Lowest level of an undecomino with repulsive, hard and free walls

· A B · · · ·
C D E F G H I
· J K · · · ·

In the union of these 11 unit squares, a particle has the energy ∫|∇ψ|² + ∮αψ², so that ∂ψ/∂n + αψ = 0 on the boundary. Here α = 0 (free, or Neumann) along the right of I; α = ∞ (hard, ψ = 0) along the top of C, the bottom of JK and the left of A; and α = 5 on every other wall. Bound the lowest eigenvalue λ, in the continuum. How does λ respond to a change of one wall?

Bounds are rounded outwards (lower ones down, upper ones up). Gaps come from the printed bounds.

Along a straight run of squares, the energy per unit probability is at least the lowest level of an interval with the same length and end coefficients.

direction | runs | length | α at the ends | level ≥
along x | AB | 2 | 5, ∞ | 2.048
along x | CDEFGHI | 7 | 0, 5 | 0.047
along x | JK | 2 | 5, 5 | 1.726
along y | ADJ, BEK | 3 | 5, ∞ | 0.965
along y | C | 1 | 5, ∞ | 7.041
along y | F, G, H, I | 1 | 5, 5 | 5.218

No square's two runs are cheaper than D's, so slicing gives λ ≥ 1.012.

From above, try a piecewise bilinear ψ with these corner values:

 ·  0  4  1  ·  ·  ·  ·
 0  0 20  6  0  0  0  0
−1  5 19  6  0  0  0  0
 ·  0  0  0  ·  ·  ·  ·

Summed over A to K, ∫|∇ψ|² = (1504 + 1216 + 114 + 1794 + 1096 + 216 + 0 + 0 + 0 + 1354 + 1360)/6 = 4327/3 and ∫ψ² = (1984 + 2740 + 84 + 5244 + 6400 + 432 + 0 + 0 + 0 + 1924 + 2044)/36 = 5213/9. The integral of ψ² is 235/3 where α = 5. So λ ≤ 16506/5213 ≤ 3.167.

Hersch's method gives each shared edge its own number p, and adds p∫ψ² over that edge to the energy on one side and −p∫ψ² on the other, which changes nothing in total. Each square then separates into intervals with these Robin coefficients at their ends (α at walls), and λ is at least the lowest square's level. The table gives each interval's two coefficients and its ground state, with rounded constants and coordinates measured within the square, and adds up the exact levels, each rounded down.

square | x ends: ground state | y ends: ground state | level ≥
A | (∞, −0.12): sin(1.49x) | (−0.75, 5): sin(0.453(1−y) + 0.090) | 2.221 + 0.205 = 2.426
B | (0.12, 5): sin(1.39(1−x) + 0.27) | (−0.63, 5): sin(0.698(1−y) + 0.14) | 1.922 + 0.486 = 2.408
C | (5, −2.17): sinh(2.15x + 0.46) | (5, ∞): sin(2.65(1−y)) | −4.608 + 7.041 = 2.433
D | (2.17, −0.08): sin(1.05x + 0.45) | (0.73, 0.75): cos(1.15y − 0.57) | 1.092 + 1.314 = 2.406
E | (0.08, 1.67): sin(1.07(1−x) + 0.57) | (0.79, 0.63): cos(1.12y − 0.61) | 1.152 + 1.262 = 2.414
F | (−1.67, 1.67): exp(−1.67x) | (5, 5): sin(2.28y + 0.43) | −2.789 + 5.218 = 2.429
G | (−1.67, 1.67): exp(−1.67x) | (5, 5): sin(2.28y + 0.43) | −2.789 + 5.218 = 2.429
H | (−1.67, 1.56): cosh(1.67(1−x) + 1.7) | (5, 5): sin(2.28y + 0.43) | −2.803 + 5.218 = 2.415
I | (−1.56, 0): cosh(1.67(1−x)) | (5, 5): sin(2.28y + 0.43) | −2.802 + 5.218 = 2.416
J | (5, −0.05): sin(1.28x + 0.25) | (∞, −0.73): sin(0.876y) | 1.640 + 0.767 = 2.407
K | (0.05, 5): sin(1.35(1−x) + 0.26) | (∞, −0.79): sin(0.777y) | 1.809 + 0.604 = 2.413

Hence λ ≥ 2.406, set by D. Subdividing tightens this. Each row below uses the optimal p on its grid for the lower bound, and Rayleigh–Ritz with piecewise biquadratic functions for the upper one. Graded parts grow as 1:3:5:… from both ends.

parts per side | numbers p | functions | lower | upper | gap/upper | time
1 | 12 | 55 | 2.413 | 2.514 | 4.0% | 9 ms
2 equal | 68 | 199 | 2.439 | 2.499 | 2.4% | 20 ms
4 graded | 312 | 751 | 2.474 | 2.492 | 0.72% | 40 ms
8 graded | 1328 | 2911 | 2.4854 | 2.4908 | 0.22% | 0.1 s
16 graded | 5472 | 11455 | 2.4890 | 2.4906 | 0.064% | 0.6 s

With a single wall changed, the same two methods give these enclosures of λ, for seven of the twelve walls.

wall | α | lower | upper
right of I | 0 → ∞ | 2.488 | 2.491
left of A | ∞ → 0 | 2.230 | 2.256
bottom of JK | ∞ → 0 | 1.837 | 1.840
top of C | ∞ → 0 | 2.385 | 2.404
right of K | 5 → 0 | 2.300 | 2.304
left of J | 5 → 0 | 2.327 | 2.332
top of AB | 5 → 0 | 2.029 | 2.032